The best shape of cluster for the ionic Hubbard model on the diamond lattice at n = 3/4

Spin-½ electrons move on an infinite three-dimensional lattice with sites A and B in each cell. Each cell's bonds, with the far end's cell offset in brackets, are A–B, B–A(1,0,0), B–A(0,1,0), B–A(0,0,1). Each site has four bonds.

  H = −Σ_bonds t T_ij + Σ_sites [U d_i + ε n_i],

with T_ij = Σ_σ (c†_iσ c_jσ + h.c.), n_i = n_i↑ + n_i↓ and d_i = n_i↑ n_i↓. Here t = 1 and U = 4; ε = −1 on A; ε = 1 on B. There are n = 3/4 electrons per site, or 3/2 per cell, and e is the ground-state energy per site.

Which of these clusters of four sites gives the highest lower bound on e? Sites are named by position, so B100 is site B of cell (1,0,0).
  (a) A001 B001 B010 A011
  (b) A000 B000 A001 A010
  (c) B001 B010 A011 B011

Bounds are rounded outwards (lower ones down, upper ones up). Gaps come from the printed numbers.

Averaging a ground state over the lattice's symmetries keeps its energy and gives equivalent terms equal means. So if a cluster operator h has the same total coefficient, for each type of term, as one cell of H − μ Σ n_i, then 2e − 1.5μ = ⟨h⟩, which is at least the lowest level λ of h over all sectors of particle number and Sᶻ. Each bound has its own best μ, and a cluster's means refer to a mixture of the lowest states of h with the right density. A cell has four bonds, so with the sites numbered as listed, equal weights are:
cluster | bonds | shape | weight of a bond | of a site (A, B)
(a) | 12 24 34 | path | 4/3 | 1/2, 1/2
(b) | 12 23 24 | star | 4/3 | 1/3, 1
(c) | 13 23 34 | star | 4/3 | 1, 1/3

Upper bounds come from trial states. Uncorrelated sites, filled at random so as to minimize just the on-site terms, have energy −0.25. A Hartree–Fock state (local spins up to 0.27, a net spin of 0.12 per site) gives e ≤ −1.1809. Separate rods holding 3/4 of the bonds, in matrix-product states of bond dimension 50, give e ≤ −1.0427. A gap is the distance from a lower bound to −1.1809, relative to the energy −0.25 + 1.1809 = 0.9309 gained over the uncorrelated sites.

Each bound is at its best μ. N lists the particle numbers in one optimal mixture, with uncertified probabilities.
cluster | equal weights | optimized weights | gap | N | seconds
(a) | −2.2442 | −2.1462 | 104% | 3 | <0.1
(b) | −1.8694 | −1.8694 | 74% | 3 (0.75), 4 (0.25) | <0.1
(c) | −2.0443 | −2.0443 | 93% | 2 (0.65), 3 (0.35) | <0.1

Cluster (b) is best either way. Reweighting helps (a) most, by 0.0980.

The weights of (a), at μ = −0.38, round to
  h = −1.37 T_12 − 1.83 T_24 − 0.8 T_34 + 0.65 d_1 + 3.35 d_4 + 4.23 d_2 − 0.23 d_3 + 0.07 n_1 − 0.69 n_4 + 1.02 n_2 + 0.36 n_3.
With 0, 1, 2, … electrons the lowest levels are about 0.00, −2.28, −3.65, −3.722, −3.721, −2.83, −1.51, 3.04, 9.52. The proved minimum gives e ≥ [−3.7223 − 0.38 × 1.5]/2 ≥ −2.1462.

For (b) the weights, at μ = 0.13, round to
  h = −4(T_12 + T_23 + T_24)/3 + 4(d_1 + d_3 + d_4)/3 + 4 d_2 − 1.13(n_1 + n_3 + n_4)/3 + 0.87 n_2.
The levels are about 0.00, −2.15, −3.79, −3.933, −3.934, −3.12, −2.29, 1.54, 7.48. The proved minimum gives e ≥ [−3.9342 + 0.13 × 1.5]/2 = −1.8696. A separate certificate, not shown, has less rounded coefficients, and its own minimum over all particle numbers gives −1.8694.

The gap 0.6885 of (b) splits among the terms of H by the difference of their uncertified means:
term | coefficient per site | mean in the bound | in the best trial state | part of the gap
T_ij | −2 | 1.02721 | 0.70276 | 0.6489
d_i on A | 2 | 0.09357 | 0.18561 | 0.1841
d_i on B | 2 | 0.06134 | 0.05873 | −0.0052
n_i on A | −0.5 | 0.87473 | 1.01409 | −0.0697
n_i on B | 0.5 | 0.62527 | 0.48591 | −0.0697
These approximate parts add up to 0.6884.

Two shapes can share H, each adding its own λ. Pairing (b) with (a) or (c) gains nothing at this precision.

Result: −1.8694 ≤ e ≤ −1.1809, a gap of 74%. The lower bound comes from the separate certificate for cluster (b).

With U tripled, the optimized bounds become (a) −1.6677, (b) −1.4808 and (c) −1.4834, so the lead is unchanged.